Density-matrix bounds for NCCHS as C1–C2–N bends, (10e, 8o)

The model geometry is planar Cs, with these bond lengths in Å: C1–S 1.61; C1–C2 1.43; C2–N 1.16; C1–H 1.10. Angles: C1–C2–N 180°, S–C1–C2 124°, H–C1–C2 114°. From there the angle C1–C2–N is set to θ = 120°, 135°, 150°, 165° and 180°, the two arms turning rigidly in the molecular plane, so that the dihedral S–C1–C2–N is 0°. At each point H is the Coulomb Hamiltonian of 10 electrons in the 8 natural orbitals of a ¹A′ CASSCF/cc-pVDZ solution, with 13 inner orbitals (12 a′, 1 a″) kept full. This finite model is defined by its integrals in double precision, and its lower bounds say nothing about the continuum.

Orbitals at 165° (Cs labels; main atomic weights):
1 (a′): on S; S 3s 46%, S 3p 36%
2 (a′): on N; N 2s 56%, N 2p 36%
3 (a″): π(C1–C2, C2–N); C2 2p 47%, N 2p 42%
4 (a′): in-plane π(C2–N); N 2p 52%, C2 2p 45%
5 (a″): π(C1–S); S 3p 52%, C1 2p 35%
6 (a″): π*(C1–S); S 3p 42%, C1 2p 39%
7 (a′): in-plane π*(C2–N); C2 2p 48%, N 2p 47%
8 (a″): π*(C1–C2, C2–N); C2 2p 47%, N 2p 34%

E(θ) is H's lowest singlet eigenvalue, in millihartree (mEh) from −528.253 hartree. The correlation energy will mean its depth below the restricted Hartree–Fock solution of H that is reached from Φ, the closed-shell determinant of these orbitals with most weight in that state. How do the lower bounds hold up along this path, and do MP2 or coupled cluster fall below them?

Energy bounds are rounded outwards (lower ones down, upper ones up), and MP2, CCSD and CCSD(T) energies towards E. The bounds' gaps, and the percentages that follow, come from the printed numbers.

⟨H⟩ is linear in the one- and two-electron density matrices (the moments), so its minimum under conditions that every state obeys is a lower bound, here certified in interval arithmetic. The minimizing moments are called the optimum. With annihilators a, occupations n = a†a and their total N, ⟨B†B⟩ ≥ 0 for any linear combination B of monomials aa (D), a†a† (Q) or a†a (G). For aaa (T1) or a†aa (T2), the three-electron terms cancel in ⟨B†B + BB†⟩ ≥ 0. The moments are spin-invariant, and obey the sum rules ⟨X(N − 10)⟩ = ⟨XS_z⟩ = 0 for X = 1 or a†a.

Full CI gives the trial state Ψ (¹A′), which is numerically exact, so the gaps below are the lower bounds' own slack.
θ | natural occupations | weight of Φ | correlation energy | E ≤
120° | 2.00 1.99 1.94 1.90 1.88 0.13 0.11 0.06 | 0.86 | 134 | −76.009
135° | 2.00 1.99 1.94 1.91 1.88 0.13 0.09 0.06 | 0.87 | 131 | −100.633
150° | 2.00 1.99 1.94 1.92 1.88 0.13 0.08 0.06 | 0.87 | 127 | −115.530
165° | 2.00 1.99 1.94 1.93 1.88 0.13 0.07 0.06 | 0.88 | 123 | −123.409
180° | 2.00 1.99 1.94 1.94 1.88 0.13 0.07 0.06 | 0.88 | 121 | −125.997

Lower bounds, with each gap as a share of the correlation energy:
θ | DQ | DQG | DQG+T1 | DQG+T1+T2
120° | −510 (324%) | −85.68 (7.2%) | −81.23 (3.9%) | −77.101 (0.81%)
135° | −534 (331%) | −109.23 (6.6%) | −105.39 (3.6%) | −101.689 (0.81%)
150° | −542 (336%) | −123.43 (6.2%) | −119.93 (3.5%) | −116.522 (0.78%)
165° | −547 (344%) | −130.80 (6.0%) | −127.53 (3.4%) | −124.332 (0.75%)
180° | −551 (351%) | −133.06 (5.8%) | −129.95 (3.3%) | −126.883 (0.73%)
mean seconds | 0.09 | 0.2 | 0.5 | 4.0

Next is the DQG optimum, uncertified. An eigenvalue is the least value of a condition's mean square over B with coefficients of norm 1 (– if above −10⁻⁵).
θ | DQG gap | largest difference from Ψ's occupations | T1 eigenvalue | T2 eigenvalue | gap closed by T1
120° | 9.671 | 0.015 | −0.011 | −0.016 | 46%
135° | 8.597 | 0.017 | −0.0092 | −0.013 | 45%
150° | 7.90 | 0.018 | −0.0084 | −0.012 | 44%
165° | 7.391 | 0.018 | −0.0082 | −0.012 | 44%
180° | 7.063 | 0.019 | −0.0083 | −0.012 | 44%

At 120°, where the DQG gap is largest in mEh, Ψ has the leading weights |22222000⟩ 0.859, |22220200⟩ 0.041, |22202020⟩ 0.032 (digits are occupations of that point's natural orbitals, in order). The DQG optimum violates T1, for example on orbitals 2 [on N], 4 [in-plane π(C2–N)] and 7 [in-plane π*(C2–N)]. Take B₁ = a₄↑a₂↓a₂↑ and B₂ = a₇↓a₇↑a₄↑ (braces are anticommutators).
rounded mean of | Ψ | DQG
{B₁†, B₁} = n₂↑n₂↓n₄↑ + (1−n₂↑)(1−n₂↓)(1−n₄↑) = 1 − n₂↑ − n₂↓ − n₄↑ + n₂↑n₂↓ + n₂↑n₄↑ + n₂↓n₄↑ | 0.9444 | 0.9412
{B₂†, B₂} = n₄↑n₇↑n₇↓ + (1−n₄↑)(1−n₇↑)(1−n₇↓) | 0.0034 | 0.0008
{B₁†, B₂} = [n₄↑ + (1−n₄↑)]a†₂↑a†₂↓a₇↓a₇↑ = a†₂↑a†₂↓a₇↓a₇↑ | −0.0426 | −0.0525
In the last column the cross term's size exceeds the Cauchy–Schwarz limit √(0.9412×0.0008) = 0.0274. For B = B₁ + 12B₂, ⟨B†B + BB†⟩ = 0.9412 + 144×0.0008 − 24×0.0525 = −0.2036, against 0.4116 in Ψ. Alone, this 2×2 block gives E ≥ −85.65, closing 0.3% of the gap.

That optimum also violates T2, for example on orbitals 3 [π(C1–C2, C2–N)], 7 [in-plane π*(C2–N)] and 8 [π*(C1–C2, C2–N)]. Take B₁ = a†₇↑a₈↑a₃↑ and B₂ = a†₇↓a₈↑a₃↓.
rounded mean of | Ψ | DQG
{B₁†, B₁} = n₃↑(1−n₇↑)n₈↑ + (1−n₃↑)n₇↑(1−n₈↑) = n₇↑ − n₃↑n₇↑ + n₃↑n₈↑ − n₇↑n₈↑ | 0.0148 | 0.0055
{B₂†, B₂} = n₃↓(1−n₇↓)n₈↑ + (1−n₃↓)n₇↓(1−n₈↑) | 0.0131 | 0.0022
{B₁†, B₂} = −[n₈↑ + (1−n₈↑)]a†₃↑a†₇↓a₇↑a₃↓ = −a†₃↑a†₇↓a₇↑a₃↓ | −0.0036 | −0.0064
In the last column the cross term's size exceeds the Cauchy–Schwarz limit √(0.0055×0.0022) = 0.0035. For B = B₁ + B₂, ⟨B†B + BB†⟩ = 0.0055 + 0.0022 − 2×0.0064 = −0.0051, against 0.0207 in Ψ. Alone, this 2×2 block gives E ≥ −85.66, closing 0.2% of the gap.

At 165°, Ψ has the leading weights |22222000⟩ 0.877, |22220200⟩ 0.043, |22202020⟩ 0.018. The DQG optimum violates T1, for example on orbitals 3 [π(C1–C2, C2–N)], 4 [in-plane π(C2–N)] and 7 [in-plane π*(C2–N)]. Take B₁ = a₇↓a₄↑a₃↑ and B₂ = a₇↑a₄↑a₃↓.
rounded mean of | Ψ | DQG
{B₁†, B₁} = n₃↑n₄↑n₇↓ + (1−n₃↑)(1−n₄↑)(1−n₇↓) = 1 − n₃↑ − n₄↑ − n₇↓ + n₃↑n₄↑ + n₃↑n₇↓ + n₄↑n₇↓ | 0.0092 | 0.0044
{B₂†, B₂} = n₃↓n₄↑n₇↑ + (1−n₃↓)(1−n₄↑)(1−n₇↑) | 0.0036 | 0.0000
{B₁†, B₂} = [n₄↑ + (1−n₄↑)]a†₃↑a†₇↓a₇↑a₃↓ = a†₃↑a†₇↓a₇↑a₃↓ | 0.0030 | 0.0054
In the last column B₂ has a mean square of about zero, which by Cauchy–Schwarz leaves no room for such a cross term. For B = B₁ − B₂, ⟨B†B + BB†⟩ = 0.0044 + 0.0000 − 2×0.0054 = −0.0064, against 0.0068 in Ψ. Alone, this 2×2 block gives E ≥ −130.70, closing 1.4% of the gap.

That optimum also violates T2, for example on orbitals 4 [in-plane π(C2–N)], 7 [in-plane π*(C2–N)] and 8 [π*(C1–C2, C2–N)]. For B = a†₈↑a₇↑a₄↑, {B†, B} = n₄↑n₇↑(1−n₈↑) + (1−n₄↑)(1−n₇↑)n₈↑ = n₈↑ + n₄↑n₇↑ − n₄↑n₈↑ − n₇↑n₈↑ has the mean 0.004 in Ψ, but −0.002 in that optimum. Alone, this inequality gives E ≥ −130.72, closing 1.1% of the gap.

At 180°, Ψ has the leading weights |22222000⟩ 0.879, |22220200⟩ 0.044, |22202020⟩ 0.016. The DQG optimum violates T2, for example on orbitals 4 [in-plane π(C2–N)], 7 [in-plane π*(C2–N)] and 8 [π*(C1–C2, C2–N)]. For B = a†₈↑a₇↑a₄↑, {B†, B} = n₄↑n₇↑(1−n₈↑) + (1−n₄↑)(1−n₇↑)n₈↑ = n₈↑ + n₄↑n₇↑ − n₄↑n₈↑ − n₇↑n₈↑ has the mean 0.004 in Ψ, but −0.003 in that optimum. Alone, this inequality, the better of two tried, gives E ≥ −132.92, closing 2.0% of the gap.

MP2, CCSD (iterated from the CISD amplitudes) and CCSD(T) are floating-point values for the same H, on the restricted Hartree–Fock solution that Φ relaxes to.
θ | HOMO–LUMO gap (hartree) | MP2 | CCSD | CCSD(T)
120° | 0.46 | −42.7 | −73.8 | −74.72
135° | 0.46 | −69.7 | −98.71 | −99.41
150° | 0.46 | −86.1 | −113.75 | −114.42
165° | 0.46 | −94.9 | −121.69 | −122.38
180° | 0.46 | −97.8 | −124.30 | −125.00
All the values shown lie above the upper bounds, and so above E.

One point's lower bound and another's upper bound enclose E(120°) − E(180°), which the trial energies put at 49.988.
conditions | at least | at most | width over that
DQG | −85.68 − (−125.997) = 40.317 | −76.009 − (−133.06) = 57.051 | 33%
DQG+T1 | −81.23 − (−125.997) = 44.767 | −76.009 − (−129.95) = 53.941 | 18%
DQG+T1+T2 | −77.101 − (−125.997) = 48.896 | −76.009 − (−126.883) = 50.874 | 4.0%
DQG+T1+T2 proves that 180° is the lowest of these points in this orbital space, whereas DQG+T1 cannot rule out 165°.